The best order of 6 unequal line charges on a ring

6 classical particles move on a circle of radius 1: 3 of kind A (charge q = 2), 2 of kind B (charge q = 3) and 1 of kind C (charge q = 9). A pair at chord distance r adds −qq′ ln r. Find the order in the ground state, and enclose its energy E₀.

Bounds, including the cost of other orders, are rounded outwards (lower ones down, upper ones up), and the closest rival's energy down and its slack up. Percentages come from the printed bounds.

Clusters first. Each pair is best off diametrically opposite, which gives AA 3 × (−2.7726), AB 6 × (−4.1589), AC 3 × (−12.4766), BB 1 × (−6.2383), BC 2 × (−18.715). So E₀ ≥ −114.37. The sum of a triple's three such pair energies has the minimum (certified as below) AAA −6.592 (×1), AAB −8.859 (×6), AAC −23.796 (×3), ABB −11.631 (×3), ABC −30.016 (×6), BBC −36.343 (×1). Each pair lies in 4 triples, and dividing the total by 4 gives E₀ ≥ −95.62. The 15 clusters of 4, divided by 6, give −83.43. The 6 clusters of 5, divided by 4, give −74.61.

In a fixed cyclic order a pair's angle θ stays between 0 and 2π, and with r = 2 sin(θ/2) its energy has a second derivative of at least (1/4)qq′. Under shifts δ with Σqδ = 0, the pairs' Taylor terms ½ × (1/4)qq′(δ − δ′)² add up to (21/8)Σqδ², as Σq = 21. So trial angles with net torques G (per radian) bound their whole order by E ≥ E_trial − Σ (2/21)G²/q. Take AABBAC at 0, 40, 86, 140, 188, 274 degrees. For each later particle, a row gives the distance, the pair energy and the torque on that particle, each calculated from the angles.
A₁ | 0.684, 1.518954, 5.495 | 1.364, −1.862515, 3.217 | 1.879, −3.785668, 1.092 | 1.995, −2.762833, −0.14 | 1.364, −5.587545, −9.651
A₂ | 0.781, 1.479531, 7.068 | 1.532, −2.559793, 2.517 | 1.923, −2.614554, 0.573 | 1.782, −10.399386, −4.586
B₃ | 0.908, 0.868786, 8.832 | 1.554, −2.646121, 2.429 | 1.995, −18.649123, −0.944
B₄ | 0.813, 1.238653, 6.738 | 1.841, −16.478483, 5.73
A₅ | 1.364, −5.587545, 9.651
particle | G | slack
A₁ | −0.013 | 8.05×10⁻⁶
A₂ | −0.077 | 0.000282
B₃ | −0.032 | 3.25×10⁻⁵
B₄ | −0.027 | 2.31×10⁻⁵
A₅ | −0.051 | 0.000124
C₆ | 0.2 | 0.000423
The rows' pair energies sum to −12.479607 − 14.094202 − 20.426458 − 15.23983 − 5.587545. The minimum for AABBAC is therefore in [−67.82854, −67.82764].

trial for AABBAC | lower | upper | gap/(Σ_pairs qq′)
equal spacing | −75 | −62 | 7.9%
equilibrium rounded to 5° | −67.855 | −67.807 | 0.029%
equilibrium rounded to 1° | −67.82854 | −67.82764 | 0.00055%
equilibrium rounded to 0.1° | −67.82829 | −67.82815 | 8.5×10⁻⁵%
Here Σ_pairs qq′ = 165. Measured from the final upper bound, the cluster bounds leave 28%, 17%, 9.5% and 4.1%.

The closest rival, ABABAC, taken at 0, 48, 94, 140, 188, 274, has the torques 0.096, −0.037, 0, 0.037, −0.096, 0, so it can't go below its energy less its slack, −67.82236 − 0.00097 = −67.82333. Certifying all 6 orders (up to rotation and reflection) at their equilibria, in interval arithmetic, took 0.01 s.
rank | order | spacings, each to the nearest degree | E, at least
1 | AABBAC | 40, 46, 54, 48, 86, 86 | −67.828203
2 | ABABAC | 48, 46, 46, 48, 86, 86 | −67.82274
3 | AABABC | 40, 46, 46, 47, 95, 86 | −67.7577
4 | AABACB | 38, 46, 48, 86, 95, 47 | −67.7396
5 | AAABBC | 39, 38, 46, 55, 96, 86 | −67.7341
6 | AAABCB | 38, 38, 47, 95, 95, 47 | −67.654
The first equilibrium's energy is at most −67.828202. So −67.828203 ≤ E₀ ≤ −67.828202, and the ground state is AABBAC. Any inequivalent order costs at least 0.0054 more, about 0.0033% of Σ_pairs qq′.